Building the Kantorovich potential of five electrons on 10 sites of a square lattice

A finite lattice model has five electrons, at most two per site. The sites are A (1,0), B (2,0), C (0,1), D (1,1), E (2,1), F (3,1), G (0,2), H (3,2), J (1,3), K (2,3):

    A B
  C D E F
  G     H
    J K

The softened Coulomb pair energy 200/√(r² + 1) is rounded to w = 141, 115, 89, 82, 67, 63, 60 at squared distances r² = 1, 2, 4, 5, 8, 9, 10. A pair on one site has w = 200. The mean occupations are ρ = A 0.9, B 0.4, C 0.7, D 0.5, E 0.4, F 0.3, G 0.5, H 0.5, J 0.5, K 0.3. A plan is a mixture of configurations (lists of occupied sites) with these means, and V is the least mean repulsion of any plan. No quantum state with these occupations has less.

The pair energies are
    A   B   C   D   E   F   G   H   J   K
A 200 141 115 141 115  82  82  67  63  60
B     200  82 115 141 115  67  82  60  63
C         200 141  89  63 141  60  82  67
D             200 141  89 115  82  89  82
E                 200 141  82 115  82  89
F                     200  60 141  67  82
G                         200  63 115  82
H                             200  82 115
J                                 200 141
K                                     200

Given any potential u on the sites, call a configuration's repulsion minus its sum of u its net energy. If c is the lowest of the 1452 net energies, averaging gives V ≥ c + Σ u_i ρ_i. Start from the Hartree potential Σ_j w_ij ρ_j, rounded: u = A 582, B 536, C 563, D 622, E 581, F 483, G 521, H 471, J 476, K 456. The lowest is ACEHJ, with c = 870 − 582 − 563 − 581 − 471 − 476 = −1803, so V ≥ −1803 + 2691.4 = 888.4.

If every lowest configuration has at most k electrons in a set S, but ρ(S) > k, raising u on S by δ gains δ(ρ(S) − k), until a fuller configuration ties. Each step scans many sets for an S with a large gain. It lists the configurations that are lowest, then one that ties with them soonest and its present net energy.
1. S = ABDG has ρ = 2.3 but gets 1 from ACEHJ. ADFGK has 3 there, at 875 − 582 − 622 − 483 − 521 − 456 = −1789, so δ = 14/2 = 7. Now u = (589, 543, 563, 629, 581, 483, 528, 471, 476, 456), c = −1810, V ≥ 897.5.
2. S = ABCDEGJK has ρ = 4.2 but gets 4 from ACEHJ, ADFGK. ABDGK has 5 there, at 948 − 589 − 543 − 629 − 528 − 456 = −1797, so δ = 13. Now u = (602, 556, 576, 642, 594, 483, 541, 471, 489, 469), c = −1862, V ≥ 900.1.
3. S = BEF has ρ = 1.1 but gets 1 from ABDGK, ACEHJ, ADFGK. ABCEJ has 2 there, at 970 − 602 − 556 − 576 − 594 − 489 = −1847, so δ = 15. Now u = (602, 571, 576, 642, 609, 498, 541, 471, 489, 469), c = −1877, V ≥ 901.6.
4. S = ABCDEFGH has ρ = 4.2 but gets 4 from ABCEJ, ABDGK, ACEHJ, ADFGK. ABDGH has 5 there, at 955 − 602 − 571 − 642 − 541 − 471 = −1872, so δ = 5. Now u = (607, 576, 581, 647, 614, 503, 546, 476, 489, 469), c = −1897, V ≥ 902.6.
5. S = CD has ρ = 1.2 but gets 1 from ABCEJ, ABDGH, ABDGK, ACEHJ, ADFGK. ACDFJ has 2 there, at 932 − 607 − 581 − 647 − 503 − 489 = −1895, so δ = 2. Now u = (607, 576, 583, 649, 614, 503, 546, 476, 489, 469), c = −1899, V ≥ 903.
6. S = CG has ρ = 1.2 but gets 1 from ABCEJ, ABDGH, ABDGK, ACDFJ, ACEHJ, ADFGK. ACEGH has 2 there, at 929 − 607 − 583 − 614 − 546 − 476 = −1897, so δ = 2. Now u = (607, 576, 585, 649, 614, 503, 548, 476, 489, 469), c = −1901, V ≥ 903.4.
7. S = BCFHK has ρ = 2.2 but gets 2 from ABCEJ, ABDGH, ABDGK, ACDFJ, ACEGH, ACEGK, ACEHJ, ADFGK. BCDHJ has 3 there, at 875 − 576 − 585 − 649 − 476 − 489 = −1900, so δ = 1. Now u = (607, 577, 586, 649, 614, 504, 548, 477, 489, 470), c = −1903, V ≥ 903.6.
8. S = ABCFHK has ρ = 3.1 but gets 3 from ABCEJ, ABDGH, ABDGK, ACDFJ, ACEGH, ACEGK, ACEHJ, ADFGK, BCDHJ. ABCHJ has 4 there, at 834 − 607 − 577 − 586 − 477 − 489 = −1902, so δ = 1. Now u = (608, 578, 587, 649, 614, 505, 548, 478, 489, 471), c = −1906, V ≥ 903.7.

The lowest configurations can now be mixed into ρ, and such a plan attains the bound:
probability | configuration | repulsion | sum of u
0.2 | ACEGH | 115 + 115 + 82 + 67 + 89 + 141 + 60 + 82 + 115 + 63 = 929 | 2835
0.2 | ADFGK | 141 + 82 + 82 + 60 + 89 + 115 + 82 + 60 + 82 + 82 = 875 | 2781
0.1 | ABCEJ | 141 + 115 + 115 + 63 + 82 + 141 + 60 + 89 + 82 + 82 = 970 | 2876
0.1 | ABCHJ | 141 + 115 + 67 + 63 + 82 + 82 + 60 + 60 + 82 + 82 = 834 | 2740
0.1 | ABDGK | 141 + 141 + 82 + 60 + 115 + 67 + 63 + 115 + 82 + 82 = 948 | 2854
0.1 | ACDFJ | 115 + 141 + 82 + 63 + 141 + 63 + 82 + 89 + 89 + 67 = 932 | 2838
0.1 | ACEHJ | 115 + 115 + 67 + 63 + 89 + 60 + 82 + 115 + 82 + 82 = 870 | 2776
0.1 | BCDHJ | 82 + 115 + 82 + 60 + 141 + 60 + 82 + 82 + 89 + 82 = 875 | 2781
Hence V = 0.2·929 + 0.2·875 + 0.1·970 + 0.1·834 + 0.1·948 + 0.1·932 + 0.1·870 + 0.1·875 = 903.7, which is 442.43 below the mean field, ½Σ_ij w_ij ρ_i ρ_j = 1346.13. Relative to that 442.43, the gap was 3.5% initially, 0.81% after step 2, 0.25% after step 4, 0.068% after step 6 and 0.023% after step 7.

A state with this density exceeds V by its mean net energy above c. The next configurations are BCDFJ (1 above), ACEFJ (2 above), ADEGK (5 above), ABCGH (7 above), ACDFK (8 above) and ABCFJ (9 above), which ties with one other. So any state with this density, quantum or classical, whose repulsion is at most 903.8 has at least 90% of its probability on the ten lowest ones.